Stark shift of thiazole-4-carbaldehyde at 30 kV/cm

Treat thiazole-4-carbaldehyde (SMILES O=Cc1cscn1), with the dihedral N–C–C–O near 180°, as a rigid rotor with principal axes a, b and c, ignoring nuclear spin and any torsion or inversion (whose tunnelling can average away a component of a real dipole). Its calculated dipole (B3LYP/def2-SVPD) is 3.4 D along the a axis and 0.03 D along the b axis. With no angular momentum about the field, a state is a function of the field's direction n = (x, y, z) in the frame (a, b, c). In GHz, with its rounded rotational constants, a coupling of 0.5034 per D·kV/cm and L = −i n×∇ on the unit sphere,

H = 6.2 L_x² + 1.57 L_y² + 1.25 L_z² − 51.3x − 0.5y.

Bound its lowest eigenvalue E, and how well 30 kV/cm orients the dipole. All claims are about this model, not about experiment.

Bounds, including derived ones and any figure marked "at least", are rounded outwards (lower ones down, upper ones up), and the field term's minimum is rounded down. Gaps and percentages come from the printed bounds.

The field term alone gives E ≥ −51.3025. To use the kinetic energy, take Barta's bound E ≥ min Hψ/ψ with ψ = exp(k·n). The linear part of this local energy is (2.82k_x − 51.3)x + (7.45k_y − 0.5)y, when k_z = 0, and the rest is −6.2(n×k)_x² − 1.57(n×k)_y² − 1.25(n×k)_z². Cancelling the linear part, with k ≈ (18.2, 0.0671, 0), proves E ≥ −520, worse than before. The better choice k = (3.8, 0, 0) has

Hψ/ψ ≈ −40.584x − 0.5y − 18.05y² − 22.6708z².

Add 22.671(x² + y² + z² − 1), which is zero, and complete the squares:

22.67(x − 0.8951)² + 4.621(y − 0.0541)² + 0.0002z² − 40.8472.

Done in exact fractions, this gives E ≥ −40.848.

From above, k = (4.3, 0.03, 0) has |⟨n⟩| = coth 2|k| − 1/(2|k|) = 0.8837238, with |k| = 4.300105, and energy (0.8837238/4.300105)(1.41·4.3² + 3.725·0.03² − 51.3·4.3 − 0.5·0.03). Hence E ≤ −39.978.

For a convergent ladder, keep the spherical harmonics up to J, and within the rest replace the field term by its minimum, about −51.3025. That lowers H and leaves only shell J + 1 coupled; higher shells lie above 1.25(J + 2)(J + 3) − 51.3025. At J = 0 the coupled levels solve E = −51.3²/[3(−48.48 − E)] − 0.5²/[3(−43.85 − E)], the rest of shell 1 lies at −43.53, and the bound is the least of all these.

J | lower | Ritz (upper) | gap/|E| | time
0 | −63 | 0 | 158% | 8 ms
1 | −59 | −28 | 78% | 5 ms
2 | −52 | −36 | 40% | 5 ms
3 | −43.5 | −39.2 | 11% | 6 ms
4 | −40.28 | −39.87 | 1.0% | 8 ms
5 | −40.012 | −39.984 | 0.070% | 8 ms
6 | −39.9978 | −39.9963 | 0.0038% | 10 ms
7 | −39.997126 | −39.997070 | 0.00014% | 10 ms
8 | −39.997107 | −39.997104 | 7.5×10⁻⁶% | 20 ms

So the exponentials miss E by 2.1% from below and 0.048% from above, and the ladder passes them at J = 4 and J = 5. Second-order perturbation theory, −(51.3²/2.82 + 0.5²/7.45)/3 = −311, is too low by at least 270. Harmonic libration about the field, with quanta 11.33 and 12.69, gives half their sum less 51.3025, or −39.29, too high by at least 0.70. Taken alone, the dipole along a gives [−39.996, −39.995] and the dipole along b gives [−0.011175, −0.011174]; their sum is too low by at least 0.0090.

E is concave in the field, and its slope against the relative field is −√(51.3² + 0.5²)⟨cos⟩, for the angle between dipole and field. At 29.7 and 30.3 kV/cm it is at least −39.54438 and −40.45015, against at most −39.9971 midway. So (−39.54438 + 39.9971)/0.01 ≤ √(51.3² + 0.5²)⟨cos⟩ ≤ (−39.9971 + 40.45015)/0.01, and for thiazole-4-carbaldehyde ⟨cos⟩ lies in [0.88245, 0.88310]. The last Ritz state has ⟨n⟩ = (0.883, 0.006, 0), uncertified, for a dipole along (1, 0.01, 0). The next eigenvalue of this H, 2.82 above E without a field, lies in [−23.80605, −23.80600] by the last row's matrices, which is 16.1910 to 16.1912 above it.

Gaps and ratios use the printed bounds unless stated. Intermediate decimals and uncertified values are each rounded from full precision. The comparisons with E use the table's best bounds, which are tighter than the worked exponentials'.